A particle in a convex triangle

The vertices are A(0, 0), B(10, 2) and C(0, 5). Bound the lowest eigenvalue λ of the continuum −∇² with hard walls.

Bounds are rounded outwards (lower ones down, upper ones up), and mean energies are rounded up. Gaps come from the printed bounds.

Each side has a linear function d that vanishes on it, and a point's distance from it is d/|∇d|.

side | function | length | value at (2, 5/2) | length/distance
AB | d₁ = 5y − x | 2√26 | 21/2 | 104/21
BC | d₂ = 50 − 3x − 10y | √109 | 19 | 109/19
CA | d₃ = x | 5 | 2 | 5/2

The area is S = 25, the perimeter P = 25.6383, and the last column adds up to Q = 13.189. As 2d₁ + d₂ + 5d₃ = 50, the inradius is R ≤ 50/(2√26 + √109 + 5) ≤ 1.951. With j = 2.4048255… the first zero of J₀, the classical inequalities for convex regions give:

name | inequality | bound
Hersch | λ ≥ (π/2R)² | 0.6482
Makai | λ ≥ (πP/4S)² | 0.6487
Faber–Krahn | λ ≥ πj²/S | 0.7267
Pólya–Szegő | λ ≤ j²Q/2S | 1.526
Pólya | λ ≤ (πP/2S)² | 2.596

Next, |∇ψ|² = (1/2)(∂xψ − ∂yψ)² + (1/2)(∂xψ + ∂yψ)². The longest chords in these directions are (25/6)×(1, −1) (between C and (25/6, 5/6)) and (50/13)×(1, 1) (between A and (50/13, 50/13)). On a chord t×v, the squared derivative along v costs at least π²/t², so λ ≥ π²(18/625 + 169/5000) ≥ 0.6178.

Barta's bound is the infimum of −∇²φ/φ for a positive φ. With φ = d₁ d₂ d₃ that ratio is

94/(d₁d₂) + 2/(d₁d₃) + 6/(d₂d₃).

Exact Bernstein coefficients on 15 triangles show it to be at least 0.715. At (1.9, 2.3), where d = (9.6, 21.3, 1.9), it is 0.7176. This bound is below Faber–Krahn's.

Crouzeix–Raviart elements prove λ₂ ≥ 1.95, so Temple's bound is mean − variance/(1.95 − mean). The trial states are d₁d₂d₃ times a polynomial. The mean energy and variance below belong to the polynomial that is best for Temple, and Rayleigh's upper bound has its own.

degree | terms | mean | variance | Temple | Rayleigh | gap/Rayleigh | time
0 | 1 | 1.333 | 1.36 | no bound | 1.333 | – | 6 ms
1 | 3 | 1.122 | 0.313 | 0.743 | 1.116 | 33% | 7 ms
2 | 6 | 1.134 | 0.118 | 0.989 | 1.100 | 10% | 10 ms
4 | 15 | 1.0790 | 0.0035 | 1.0749 | 1.0781 | 0.30% | 20 ms
6 | 28 | 1.07763 | 0.000123 | 1.07748 | 1.07762 | 0.013% | 30 ms
8 | 45 | 1.0776131 | 2.82×10⁻⁵ | 1.077580 | 1.077612 | 0.0030% | 50 ms

Lehmann–Goerisch with 341 quintic finite-element functions gives 1.077611 ≤ λ ≤ 1.077612.